The mixture A₄B₂C₂ in a one-dimensional trap, with contact forces

Four bosons A of mass 4, two bosons B of mass 3 and two bosons C of mass 2 move in ℝ, each with p²/2m + ½mx² (ħ = ω = 1). A pair at distance r has V = −0.2δ(r) for AA, V = 0.2δ(r) for AB, V = 0.4δ(r) for AC, V = −0.2δ(r) for BB, V = 0.2δ(r) for BC and V = 0.1δ(r) for CC. E is the ground-state energy.

Bounds, including those on the pairs' levels, are rounded outwards (lower ones down, upper ones up). The gap and percentages come from the printed numbers.

The total mass is 16 + 6 + 4 = 26. Post's identity makes H − 1/2 a sum of pair terms ½wp² + ½kr² + V, with k = mm′/26 and w = (m + m′)²/(26mm′). For gδ(r) the lowest level is η√(wk), where 2Γ(¾ − η/2)/Γ(¼ − η/2) = −γ and γ = g/(w³k)^¼.
pair | number | k | w | √(wk) | γ | η | level ≥
AA | 6 | 8/13 | 2/13 | 0.3077 | −0.91924 | −0.2499 | −0.0769
AB | 8 | 6/13 | 49/312 | 0.2692 | 0.9726 | 0.8855 | 0.2383
AC | 8 | 4/13 | 9/52 | 0.23077 | 2.0015 | 1.08410 | 0.2501
BB | 1 | 9/26 | 2/13 | 0.2308 | −1.0614 | −0.4162 | −0.0961
BC | 4 | 3/13 | 25/156 | 0.1923 | 1.1393 | 0.9277 | 0.1783
CC | 1 | 2/13 | 2/13 | 0.1538 | 0.6500 | 0.7877 | 0.1211
So E ≥ 0.5 − 6 × 0.0769 + 8 × 0.2383 + 8 × 0.2501 − 0.0961 + 4 × 0.1783 + 0.1211 = 4.6840.

The internal kinetic energy of A₄, B₂ and C₂ can be reshared, since any normalized mix of pᵢ − P/N, pⱼ − P′/N′ and two species' relative momentum is conjugate to r, with P and P′ their total momenta. A share s from N bosons of total mass M gives like pairs w = 4s/M, and n unlike pairs √w = Σ√(s(N − 1)²/Mn) + √((M + M′)²/26MM′n). A gives 0.82 (was 8/13) to AA, 0.09 (was 3/13) to AB and 0.09 (was 2/13) to AC; B gives 0.44 (was 8/13) to AB, 0.45 (was 3/13) to BB and 0.11 (was 2/13) to BC; C gives 0.74 (was 8/13) to AC, 0.17 (was 3/13) to BC and 0.09 (was 2/13) to CC (0.12 s to optimize).
pair | w, rounded down | √(wk) | γ | η | level ≥
AA | 0.82 × 1/4 ≥ 0.20500 | 0.3552 | −0.7412 | −0.0629 | −0.0224
AB | [√(0.09 × 9/128) + √(0.44 × 1/48) + √(121/4992)]² ≥ 0.10954 | 0.2248 | 1.2744 | 0.9584 | 0.2154
AC | [√(0.09 × 9/128) + √(0.74 × 1/32) + √(25/832)]² ≥ 0.16399 | 0.2246 | 2.084 | 1.0951 | 0.2459
BB | 0.45 × 2/3 ≥ 0.30000 | 0.3223 | −0.6432 | 0.0305 | 0.0098
BC | [√(0.11 × 1/24) + √(0.17 × 1/16) + √(25/624)]² ≥ 0.13759 | 0.17819 | 1.2773 | 0.95906 | 0.1708
CC | 0.09 × 1 ≥ 0.090000 | 0.1177 | 0.9717 | 0.8852 | 0.1041
Now E ≥ 0.5 − 6 × 0.0224 + 8 × 0.2154 + 8 × 0.2459 + 0.0098 + 4 × 0.1708 + 0.1041 = 4.8531.

From above take exp(−½Σar²), with a = 1.1 for AA, 0.25 for AB, 0.1 for AC, 0.59 for BB, 0.16 for BC and 0.16 for CC. A pair has ⟨r²⟩ = (1/2)R and ⟨δ⟩ = 1/√(πR), where R is its resistance in a network of conductances a. Modes within A have stiffness 4 × 1.1 + 2 × 0.25 + 2 × 0.1 = 5.1, within B have stiffness 4 × 0.25 + 2 × 0.59 + 2 × 0.16 = 2.5 and within C have stiffness 4 × 0.1 + 2 × 0.16 + 2 × 0.16 = 1.04. Energies are rounded up.
pair | R | (1/4)a(1/m + 1/m′) | (1/4)kR | ⟨V⟩ | all such pairs
AA | 2/5.1 ≈ 0.3922 | 0.1375 | 0.0604 | −0.1801 | 0.1068
AB | (3/4)/5.1 + (1/2)/2.5 + 1/2.3556 ≈ 0.7716 | 0.0365 | 0.0891 | 0.1285 | 2.0328
AC | (3/4)/5.1 + (1/2)/1.04 + 1/1.285 ≈ 1.406 | 0.0188 | 0.1082 | 0.1904 | 2.5392
BB | 2/2.5 ≈ 0.8000 | 0.0984 | 0.0693 | −0.1261 | 0.0416
BC | (1/2)/2.5 + (1/2)/1.04 + 1/1.2114 ≈ 1.506 | 0.0334 | 0.0869 | 0.0920 | 0.8492
CC | 2/1.04 ≈ 1.923 | 0.0400 | 0.0740 | 0.0407 | 0.1547
With the centre of mass, E ≤ 6.2243.

So 4.8531 ≤ E ≤ 6.2243. The gap 1.3712 is 33% of the trial state's Σ|⟨V⟩| = 4.17, and resharing closed 11% of Post's. Gaussians of the unrounded widths overshoot the reshared levels by totals of 0.2003 for AA, 0.3015 for AB, 0.6549 for AC, 0.0272 for BB, 0.1237 for BC and 0.0223 for CC, leaving 0.0413 for the trial state's extra kinetic energy and rounding. Repulsion wins, as E is above the free 4.

Changing only AB gives:
V for AB | A's share to AB | Post | reshared | upper
−0.2δ(r) | 0.276 | 2.108 | 2.203 | 3.709
0.1δ(r) | 0.064 | 4.345 | 4.545 | 5.686
0.4δ(r) | 0.133 | 5.095 | 5.211 | 7.168